Three bosons in a box, in one dimension

Three bosons (ħ = m = 1) move in the continuum between hard walls at x = ±6. They have the softened dipolar repulsion w(r) = 0.5/(r² + 1)^(3/2). E is the lowest level, and E′ the second level.

Bounds, including those on one-particle levels and Onsager's cost, are rounded outwards (lower ones down, upper ones up). Gaps come from the printed numbers.

The lowest one-particle levels are:
orbital | free wavenumber | energy | certified at least
1 | (1/12)π | 0.034 | 0.034
2 | (1/6)π | 0.137 | 0.137
3 | (1/4)π | 0.308 | 0.308
4 | (1/3)π | 0.548 | 0.548
Dropping w gives E ≥ 3 × 0.034 = 0.102.

Onsager: w is positive definite, so the three particles with countercharges 0.5, 0.7 and 0.5 at −3, 0 and 3 have energy ≥ 0, self-terms included. In place of their repulsion, v gains 0.5w(|x + 3|) + 0.7w(|x|) + 0.5w(|x − 3|), at a cost of ½(3 + 0.5² + 0.7² + 0.5²)w(0) + 0.7w(3) + 0.25w(6) ≤ 1.010. The new levels give E ≥ 3 × 0.214 − 1.010 = −0.368, worse than dropping w.

A preliminary trial state gives E ≤ 0.35. Bazley's inequality w ≥ P[P(w + c)⁻¹P]⁻¹P − c holds for any projection P and shift c > 0. If P keeps the orbital products with energy under the cutoff 0.35 + 3c, all others stay at or above 0.35, and a finite matrix gives the bound. Projected singly, the pairs in the orbitals (1,1,1), even or odd under exchange, would trade means for harmonic means:
pair | number | ⟨w⟩ | 1/⟨1/(w + 0.1)⟩ − 0.1
(1,1) even | 3 | 0.116 | 0.055
First order is about 0.102 + 3 × 0.116 ≈ 0.450. The cutoff 0.65 keeps eight states and gives 0.278. The best trial state's main configurations in the first eight orbitals have these uncertified weights.
orbitals | energy | in that matrix's lowest state | in the best trial state
(1,1,1) | 3 × 0.034 = 0.102 | 0.8782 | 0.7593
(1,2,2) | 0.034 + 2 × 0.137 = 0.308 | 0.0706 | 0.1263
(1,1,3) | 2 × 0.034 + 0.308 = 0.376 | 0.0504 | 0.0939
(1,3,3) | 0.034 + 2 × 0.308 = 0.650 | left out | 0.0057
(1,4,4) | 0.034 + 2 × 0.548 = 1.130 | left out | 0.0026
(2,3,4) | 0.137 + 0.308 + 0.548 = 0.993 | left out | 0.0024
(2,2,3) | 2 × 0.137 + 0.308 = 0.582 | 0.0007 | 0.0024
all others | – | 0.0001 | 0.0074

Rayleigh–Ritz gives upper bounds, and gaps are relative to w's effect, 0.240.
c | cutoff | states | lower | upper | gap | time
0.1 | 0.65 | 8 | 0.278 | 0.360 | 34% | 30 ms
0.3 | 1.25 | 22 | 0.327 | 0.347 | 8.3% | 30 ms
0.7 | 2.45 | 57 | 0.3377 | 0.3432 | 2.3% | 40 ms
1.5 | 4.85 | 158 | 0.34120 | 0.34195 | 0.31% | 40 ms
3 | 9.35 | 413 | 0.341696 | 0.341787 | 0.038% | 90 ms
7 | 21.35 | 1405 | 0.3417604 | 0.3417631 | 0.0011% | 1.0 s
At the fixed cutoff 9.35, c = 0.15 gives 0.340912, c = 1.5 gives 0.341618, c = 3 gives 0.341696 and c = 3.3 gives only the omitted states' 9.35 − 3 × 3.3 = −0.55. Altogether 0.3417604 ≤ E ≤ 0.3417631.

The same method encloses the other states.
state | bound without w | main orbitals and weight | lower | upper | minus E
second level | 0.205 | (1,1,2), 73% | 0.5020332 | 0.5020365 | [0.1602701, 0.1602761]
third level | 0.308 | (1,2,2), 51% | 0.6193794 | 0.6193836 | [0.2776163, 0.2776232]

Other repulsions give:
w | E | E′ − E
0.05/(r² + 1)^(3/2) | [0.13611, 0.13612] | [0.10938, 0.10941]
0.125/(r² + 1)^(3/2) | [0.18072, 0.18074] | [0.11917, 0.11922]
0.25/(r² + 1)^(3/2) | [0.24375, 0.24380] | [0.13440, 0.13450]
0.75/(r² + 1)^(3/2) | [0.41657, 0.41668] | [0.18214, 0.18241]